Order of two Bloch levels at Γ in a tetragonal lattice with space group P4₂/mnm

A particle in the infinite continuum has H = −∇² + V, with

V = −2 C₁ + 2.5 C₂
C₁ = sin 2x sin y + sin x sin 2y
C₂ = cos 2x cos y cos z + cos x cos 2y cos z

The coordinates are the phases bᵢ·r of the cell's reciprocal basis, so ∇² = ∂x² + ∂y² + 1.5∂z², with energies in units of ħ²b₁²/2m. Reciprocal vectors G = (h, j, l) have integer entries, and |G|² = h² + j² + 1.5l².

At Bloch vector k = (0, 0, 0), sector A is even under (x, y, z) → (−y, −x, z), and odd under (−x + π, y + π, z + π) and (−y + π, x + π, −z + π). Sector B is odd under (−x + π, y + π, z + π), (−y, −x, z) and (y, x, −z). Bound their lowest levels, E_A and E_B, and Δ = E_B − E_A.

Bounds are rounded outwards (lower ones down, upper ones up). Percentages, and bounds on Δ for this V, come from the printed numbers.

Term by term V ≥ −(2×2 + 2.5×2) = −9, and subdividing the cell proves V ≥ v = −5.01.

Sector A has symmetrized waves of kinetic energy 1, 1.5, 2, …, of which 13 are needed.

function | kinetic energy t | mean square
f₁ = cos x + cos y | 1 | 1
f₂ = sin x sin y | 2 | 1/4
f₃ = cos x cos y cos z | 3.5 | 1/8
f₄ = cos 2x cos y + cos x cos 2y | 5 | 1/2
f₅ = cos 2x cos z + cos 2y cos z | 5.5 | 1/2
f₆ = sin 2x sin y cos z + sin x sin 2y cos z | 6.5 | 1/4
f₇ = sin 2x sin 2y | 8 | 1/4
f₈ = cos 3x + cos 3y | 9 | 1
f₉ = cos 2x cos 2y cos z | 9.5 | 1/8
f₁₀ = sin 3x sin y + sin x sin 3y | 10 | 1/2
f₁₁ = cos 3x cos y cos z + cos x cos 3y cos z | 11.5 | 1/4
f₁₂ = cos 3x cos 2y + cos 2x cos 3y | 13 | 1/2
f₁₃ = sin 3x sin 2y cos z + sin 2x sin 3y cos z | 14.5 | 1/4

C₁f₁ = f₂ + f₇ + (1/2) f₁₀
C₂f₁ = f₃ + (1/2) f₅ + f₉ + (1/2) f₁₁
Vf₁ = −2 f₂ + 2.5 f₃ + 1.25 f₅ − 2 f₇ + 2.5 f₉ − f₁₀ + 1.25 f₁₁
C₁f₂ = (1/4) f₁ − (1/4) f₄ − (1/4) f₈ + (1/4) f₁₂
C₂f₂ = −(1/4) f₆ + (1/4) f₁₃
Vf₂ = −0.5 f₁ + 0.5 f₄ − 0.625 f₆ + 0.5 f₈ − 0.5 f₁₂ + 0.625 f₁₃

So f₁ has energy θ = 1, and squared couplings (after normalization) w₂ = 2²/4 = 1, w₃ = 2.5²/8 = 0.78125, w₅ = 1.25²/2 = 0.78125, w₇ = 2²/4 = 1, w₉ = 2.5²/8 = 0.78125, w₁₀ = 1²/2 = 0.5 and w₁₁ = 1.25²/4 = 0.390625. Orthogonal to f₁ and f₂, H ≥ t + v ≥ 1.5 − 5.01 = −3.51. So E = −3.52 is a lower bound if the Schur complement of H − E on f₁ and f₂ is nonnegative. Each other function lowers that by at most the product of its couplings over t + v − E, which leaves [[a, b], [b, c]], with
a = 4.52 − 0.78125/2.01 − 0.78125/4.01 − 1/6.51 − 0.78125/8.01 − 0.5/8.51 − 0.390625/10.01 ≥ 3.587
c = 1.38 − 0.125/3.51 − (25/256)/5.01 − 0.25/7.51 − 0.125/11.51 − (25/256)/13.01 ≥ 1.273
b = −0.5
As a > 0 and ac ≥ b², E_A ≥ −3.52. From above, f₁ + u f₂ has energy (1 − u + 0.5 u²)/(1 + 0.25 u²), and u = 1.2 gives E_A ≤ 0.39.

Sector B starts at t = 1, 5, 5.5, …, of which 14 are needed.

function | t | mean square
g₁ = cos x − cos y | 1 | 1
g₂ = cos 2x cos y − cos x cos 2y | 5 | 1/2
g₃ = cos 2x cos z − cos 2y cos z | 5.5 | 1/2
g₄ = sin 2x sin y cos z − sin x sin 2y cos z | 6.5 | 1/4
g₅ = cos x cos 2z − cos y cos 2z | 7 | 1/2
g₆ = sin 3x sin y − sin x sin 3y | 10 | 1/2
g₇ = cos 2x cos y cos 2z − cos x cos 2y cos 2z | 11 | 1/4
g₈ = cos 3x cos y cos z − cos x cos 3y cos z | 11.5 | 1/4
g₉ = cos 3x cos 2y − cos 2x cos 3y | 13 | 1/2
g₁₀ = sin 3x sin 2y cos z − sin 2x sin 3y cos z | 14.5 | 1/4
g₁₁ = cos 4x cos y − cos x cos 4y | 17 | 1/2
g₁₂ = sin 4x sin y cos z − sin x sin 4y cos z | 18.5 | 1/4
g₁₃ = cos 3x cos 2y cos 2z − cos 2x cos 3y cos 2z | 19 | 1/4
g₁₄ = cos 4x cos y cos 2z − cos x cos 4y cos 2z | 23 | 1/4

C₁g₁ = (1/2) g₆
C₂g₁ = −(1/2) g₃ + (1/2) g₈
Vg₁ = −1.25 g₃ − g₆ + 1.25 g₈
C₁g₃ = (1/2) g₄ + (1/2) g₁₀ + (1/2) g₁₂
C₂g₃ = −(1/4) g₁ − (1/4) g₂ − (1/4) g₅ − (1/4) g₇ + (1/4) g₉ + (1/4) g₁₁ + (1/4) g₁₃ + (1/4) g₁₄
Vg₃ = −0.625 g₁ − 0.625 g₂ − g₄ − 0.625 g₅ − 0.625 g₇ + 0.625 g₉ − g₁₀ + 0.625 g₁₁ − g₁₂ + 0.625 g₁₃ + 0.625 g₁₄

Here θ = 1, and w₃ = 1.25²/2 = 0.78125, w₆ = 1²/2 = 0.5 and w₈ = 1.25²/4 = 0.390625. Keeping g₁ and g₃, with E = −0.11 below 5 − 5.01:
a = 1.11 − 0.5/5.1 − 0.390625/6.6 ≥ 0.952
c = 2.805 − 0.1953125/0.1 − 0.25/1.6 − 0.1953125/2.1 − (25/256)/6.1 − 0.1953125/8.1 − 0.25/9.6 − 0.1953125/12.1 − 0.25/13.6 − (25/256)/14.1 − (25/256)/18.1 ≥ 0.489
b = −0.625
As a > 0 and ac ≥ b², E_B ≥ −0.11. From above, g₁ + u g₃ has energy (1 − 1.25 u + 2.75 u²)/(1 + 0.5 u²), and u = 0.27 gives E_B ≤ 0.84.

So far −0.5 ≤ Δ ≤ 4.36, which leaves the order open. Now let P project on a sector's n functions of least kinetic energy, listed above or not. Ritz's upper bound ignores the rest. Schur's lower bound keeps the couplings to them, but lowers V to −5.01 among them. Aronszajn's lowers W = V + 5.01 ≥ 0 to WP(PWP)⁻¹PW, and also bounds the second level, which Temple's inequality needs.

sector | n | Ritz (upper) | Schur | Aronszajn | Temple | (upper − best lower)/splitting | time
A | 1 | 1.00 | −3.52 | −3.52 | no bound | 492% | 5 ms
A | 3 | 0.39 | −1.94 | −1.71 | no bound | 229% | 6 ms
A | 7 | 0.08 | −0.47 | −0.40 | −7.13 | 52% | 5 ms
A | 16 | −0.172 | −0.214 | −0.212 | −0.821 | 4.4% | 7 ms
A | 36 | −0.1975 | −0.2013 | −0.2012 | −0.3099 | 0.40% | 10 ms
A | 82 | −0.200560 | −0.200573 | −0.200572 | −0.201279 | 0.0013% | 26 ms
B | 1 | 1.00 | −0.24 | −0.12 | no bound | 122% | 6 ms
B | 3 | 0.83 | 0.59 | 0.61 | −0.71 | 24% | 8 ms
B | 7 | 0.762 | 0.682 | 0.685 | 0.610 | 8.4% | 8 ms
B | 16 | 0.7210 | 0.7170 | 0.7171 | 0.7039 | 0.42% | 10 ms
B | 36 | 0.718135 | 0.718044 | 0.718045 | 0.717413 | 0.0098% | 19 ms
B | 81 | 0.71805905 | 0.71805805 | 0.71805807 | 0.71804509 | 0.00011% | 21 ms

Hence 0.91861807 ≤ Δ ≤ 0.91863105, and A is lower. Among all the levels at this k (uncertified), E_A is band 2 and E_B is band 7.

First-order perturbation theory gives Δ = 0, missing the splitting. Second order gives 1 − 1/1 − 0.78125/2.5 − 0.78125/4.5 − 1/7 − 0.78125/8.5 − 0.5/9 − 0.390625/10.5 ≈ −0.814 for A, which is provably too low, by about 67% of |Δ|. For B it gives 1 − 0.78125/4.5 − 0.5/9 − 0.390625/10.5 ≈ 0.734, which is provably too high, by about 1.7% of |Δ|.

By Hellmann–Feynman, ⟨C⟩ is a level's slope in that term's amplitude. Every term has mean 0 in f₁ and g₁. The means in the converged states are uncertified, and the last column is proved.

term | mean in state A | in state B | Δ without the term
C₁ | 0.55 | 0.07 | [0.431, 0.432]
C₂ | −0.31 | −0.18 | [0.776, 0.777]